A four-state model of the O1–C2 π bond order in 4-pyrone, bounded by hand

4-Pyrone, C₅H₄O₂, is the planar ring O–CH–CH–C(O)–CH–CH, numbered 1 to 6 in that order, with O7 on C4. The ring atoms lie on a circle in the yz plane, with z pointing from its centre to O1 and numbers increasing from +z towards +y, and outside bonds are radial. Its bonds, and their symmetric copies, are O1–C2 = 1.34, C2–C3 = 1.36, C3–C4 = 1.47, C4–O7 = 1.23 and C–H = 1.09 Å. Take the Coulomb Hamiltonian Ĥ of 8 π electrons (42 more are frozen) in 7 orbitals: π₁² π₂² π₃² π₄² of Hartree–Fock (RHF) in cc-pVDZ, and the 3 virtual π combinations closest to the STO-3G space. A is the O1–C2 π bond order, ½(u†v + v†u) summed over spin, for their atomic p_x orbitals u and v, averaged over its C₂v images. Atomic orbitals are the valence STO-3G functions, projected on the active orbitals and Löwdin-orthogonalized.

Keep only the RHF determinant Φ and the normalized parts π₃² → π₆² of ĤΦ, π₄ → π₅ of AΦ and π₄² → π₅² of ĤΦ. In that order, rounding defines a finite model. With rows separated by semicolons, the energy above Φ's, in 0.01 Eh, is
H = [0, 8, 0, 7; 8, 75, 0, 0; 0, 0, 37, −2; 7, 0, −2, 65],
and A = 0.3738 + 0.01B, with
B = [0, 0, 18, 0; 0, 0, 0, 0; 18, 0, −3, 18; 0, 0, 18, −6].
Enclose ⟨B⟩ in the lowest eigenvector ψ of H, whose eigenvalue is E₀. Bounds are rounded outwards.

The bounds on s² and 2sΔ, and the second proof's energy U, are rounded up before they are used. Widths and the percentage come from the printed numbers.

Without its first row and column, H has Gershgorin discs that start at 75, 37 − 2 = 35 and 65 − 2 = 63. By interlacing, its second eigenvalue is at least β = 35. The discs of B give −39 ≤ B ≤ 33. A trial vector with mean energy U and variance σ² is within an angle of ψ whose sine s obeys s² ≤ σ²/(σ² + (β − U)²). If B has mean b and variance Δ² in it, splitting ψ along and across it gives b − 2sΔ − s²(b + 39) ≤ ⟨B⟩ ≤ b + 2sΔ + s²(33 − b).

Φ itself has U = b = 0, σ² = 8² + 7² = 113 and Δ² = 18² = 324. So s² ≤ 113/(113 + 35²) ≈ 0.0845, 2sΔ ≤ 10.5, and ⟨B⟩ lies in [−14, 14].

First-order perturbation theory gives (1, −8/75, 0/37, −7/65), and 20 times that rounds to v = (20, −2, 0, −2). Then v·v = 408, Hv = (−30, 10, 4, 10) and Bv = (0, 0, 324, 12), so U = −640/408 ≈ −1.568627, σ² = 1116/408 − U² ≈ 0.27470, b = −24/408 ≈ −0.059 and Δ² = 105120/408 − b² ≈ 257.6. So s² ≤ 0.27470/(0.27470 + 36.569²) ≈ 0.000206, 2sΔ ≤ 0.461, and ⟨B⟩ lies in [−0.53, 0.41].

Correcting each entry but the first by its residual over H_ii − U gives (20, −2 − 6.9/76.6, −4/38.6, −2 − 6.9/66.6), and 5 times that rounds to v = (100, −10, −1, −11). Then v·v = 10222, Hv = (−157, 50, −15, −13) and Bv = (−18, 0, 1605, 48), so U = −16042/10222 ≈ −1.569360, σ² = 27543/10222 − U² ≈ 0.23159, b = −3933/10222 ≈ −0.385 and Δ² = 2578653/10222 − b² ≈ 252.1. So s² ≤ 0.23159/(0.23159 + 36.569²) ≈ 0.000174, 2sΔ ≤ 0.419, and ⟨B⟩ lies in [−0.82, 0.05].

A second proof needs no gap. If H + λB − L is positive, its mean in ψ gives λ⟨B⟩ ≥ L − E₀ ≥ L − U, with U = −1.5693 from the last v. Each L is just under the lowest eigenvalue of H + λB, found numerically, at the best of 12 round λ of each sign. For λ = 0.02 and L = −1.5805 that matrix is [1.5805, 8, 0.36, 7; 8, 76.5805, 0, 0; 0.36, 0, 38.5205, −1.64; 7, 0, −1.64, 66.4605]. Eliminating from the last row up, exactly but shown rounded, leaves [0.84322, 8, 0.53273; 8, 76.5805, 0; 0.53273, 0, 38.48003], then [0.83584, 8; 8, 76.5805], and finally 0.83584 − 8²/76.5805 ≈ 0.0001. All pivots are positive, so ⟨B⟩ ≥ (−1.5805 + 1.5693)/0.02 = −0.56.

For λ = −0.02 and L = −1.571 that matrix is [1.571, 8, −0.36, 7; 8, 76.571, 0, 0; −0.36, 0, 38.631, −2.36; 7, 0, −2.36, 66.691]. Eliminating from the last row up, exactly but shown rounded, leaves [0.83627, 8, −0.11229; 8, 76.571, 0; −0.11229, 0, 38.54749], then [0.83594, 8; 8, 76.571], and finally 0.83594 − 8²/76.571 ≈ 0.0001. All pivots are positive, so ⟨B⟩ ≤ (−1.571 + 1.5693)/(−0.02) = 0.085.

The overlap of the first proof's intervals is 1.1 times narrower than the second's interval. Together they put ⟨B⟩ in [−0.53, 0.05], and this model's ⟨A⟩ in [0.3685, 0.3743]. Diagonalization (uncertified) gives E₀ = −1.5730, a second eigenvalue of 36.9 against β = 35, and ⟨B⟩ = −0.237, of whose size the width is 245%. With all ¹A₁ states of these orbitals, ⟨A⟩ would be 0.356; the bounds cover neither the truncation nor the rounding.